A ground-state bootstrap for a spin-½ chain with XZ, X and Z terms

Each site n ∈ ℤ has a spin ½, with Pauli matrices Xₙ, Yₙ, Zₙ, and

H = Σₙ [XₙZₙ₊₁ + Xₙ − 1.5 Zₙ].

Without a trial state, bound ⟨ZₙXₙ₊₁⟩ and the energy per site, e, in every translation-invariant ground state.

Bounds are rounded outwards (lower ones down, upper ones up). Widths and percentages come from the printed bounds.

A ground state is stationary and no local operator A can lower its energy, so ⟨[H, A]⟩ = 0 and ⟨A†[H, A]⟩ ≥ 0. Here

[H, Xₙ] = 2i(−1.5Yₙ + Xₙ₋₁Yₙ),
[H, Yₙ] = 2i(1.5Xₙ + Zₙ − Xₙ₋₁Xₙ + ZₙZₙ₊₁),
[H, Zₙ] = 2i(−Yₙ − YₙZₙ₊₁).

A semidefinite program over locally translation-invariant density matrices on three spins gives only ⟨ZₙXₙ₊₁⟩ ≥ −0.708. Each line adds one equation, or the real part of one inequality, rescaled and with its strings translated to the origin. It was picked for its gain and brevity, from up to 12 violated ones tried at that step. Its value at the previous optimum and the program's new bound follow.
- A = X₁Y₂ − 2iX₁Z₂ + Y₁Z₂: ⟨12X₁ − 17Z₁ + 28X₁Z₂ − 4Y₁Y₂ − 20Z₁X₂ − 4X₁X₃ − 4Z₁Z₃ + 8X₁Z₂X₃ − 8Z₁X₂Z₃⟩ ≤ −20 (was 14.14), and now ⟨ZₙXₙ₊₁⟩ ≥ −0.631.
- A = Z₁Y₂: ⟨2Y₁Y₂ − 3Z₁X₂ − 2Z₁Z₂ − 2Z₁Z₂Z₃⟩ = 0 (was 1.45), and now ⟨ZₙXₙ₊₁⟩ ≥ −0.567.
- A = Y₁X₂: ⟨3X₁X₂ − 3Y₁Y₂ + 2Z₁X₂ − 2X₁X₂X₃⟩ = 0 (was −1.20), and now ⟨ZₙXₙ₊₁⟩ ≥ −0.555.
- A = 2X₁Z₂ + 2iY₁Z₂ + Z₁Z₂: ⟨9X₁ − 10Z₁ + 2X₁X₂ + 22X₁Z₂ − 8Z₁X₂ − 2Z₁Z₂ + 4X₁X₂Z₃ − 8Z₁X₂Z₃⟩ ≤ −16 (was −15.03), and now ⟨ZₙXₙ₊₁⟩ ≥ −0.551.

Starting afresh from ⟨ZₙXₙ₊₁⟩ ≤ 0.708:
- A = X₁ + iY₁: ⟨X₁ + 3Z₁ − 3X₁Z₂⟩ ≥ 3 (was 0.00), and now ⟨ZₙXₙ₊₁⟩ ≤ 0.276.
- A = 2Z₁X₂ + 2iZ₁Y₂ + Z₁Z₂: ⟨17X₁ − 10Z₁ + 6X₁X₂ − 2X₁Z₂ − 2Z₁Z₂⟩ ≤ −16 (was −7.53), and now ⟨ZₙXₙ₊₁⟩ ≤ −0.358.
- A = Z₁Y₂: ⟨2Y₁Y₂ − 3Z₁X₂ − 2Z₁Z₂ − 2Z₁Z₂Z₃⟩ = 0 (was −1.94), and now ⟨ZₙXₙ₊₁⟩ ≤ −0.495.
- A = 2X₁ + 2iY₁ + Z₁: ⟨10Z₁ + 2X₁X₂ − 13X₁Z₂ + 2Z₁Z₂⟩ ≥ 16 (was 15.54), and now ⟨ZₙXₙ₊₁⟩ ≤ −0.502.

Starting afresh from e ≤ 1.501:
- A = 2X₁X₂ + 2iY₁X₂ − Y₁Y₂: ⟨2X₁ + 39Z₁ − 10X₁Z₂ − 18Z₁Z₂ − 4X₁Z₃ + 4X₁Z₂Z₃⟩ ≥ 18 (was −57.00), and now e ≤ 0.020.
- A = Z₂ + 2Z₁X₂ + 2iZ₁Y₂: ⟨13X₁ − 8Z₁ − 3X₁Z₂ − 2Y₁Y₂ + 3Z₁X₂ − 2Z₁Z₂ + 4Z₁Z₃ − 2Z₁Z₂Z₃⟩ ≤ −12 (was 6.53), and now e ≤ −1.388.
- A = 2X₂ − iX₁Y₂ + iZ₁Y₂: ⟨9X₁ + 7Z₁ − 2X₁X₂ − 16X₁Z₂ + 2Z₁Z₂⟩ ≥ 8 (was −2.20), and now e ≤ −1.805.

The state may be averaged over complex conjugation and over the Pauli strings that commute with H, which settles many equations. With the remaining ones that fit the window (for single strings A within it), and the inequalities of all A on k adjacent spins, the bounds are as follows. Where a smaller program happened to certify slightly more, the tables keep its bound. Widths are those of e, relative to the estimate |e| ≈ 2.31086 from the trial state below.

spins | k | equations | ⟨ZₙXₙ₊₁⟩ | e | width / |e| | time
3 | 2 | 7 | −0.543 to −0.527 | −2.31121 to −2.295 | 0.70% | 0.1 s
4 | 3 | 28 | −0.5408 to −0.53946 | −2.31121 to −2.31081 | 0.017% | 0.6 s
5 | 3 | 121 | −0.53969 to −0.53946 | −2.31088 to −2.31081 | 0.0030% | 2 s
6 | 3 | 496 | −0.53969 to −0.53964 | −2.31088 to −2.31086 | 0.00087% | 39 s

A matrix-product state of bond dimension 8 has ⟨ZₙXₙ₊₁⟩ = −0.53965 and proves e ≤ −2.31086. On five spins:

conditions | ⟨ZₙXₙ₊₁⟩
equations only | −0.53969 to 0.523
equations, k = 1 | −0.53969 to −0.514
equations, k = 2 | −0.53969 to −0.5372
equations, k = 3 | −0.53969 to −0.53946
e ≤ −2.31086 only | −0.5417 to −0.5379
equations, k = 3, e ≤ −2.31086 | −0.53969 to −0.53961

The interval from commutators, of width 0.00023, is 17 times narrower than the one from the trial energy, of width 0.0038. Without a trial state, the best bounds are −0.53969 ≤ ⟨ZₙXₙ₊₁⟩ ≤ −0.53964 and −2.31088 ≤ e ≤ −2.31086. They come from the first table's row for six spins. The programs' certificates are not printed.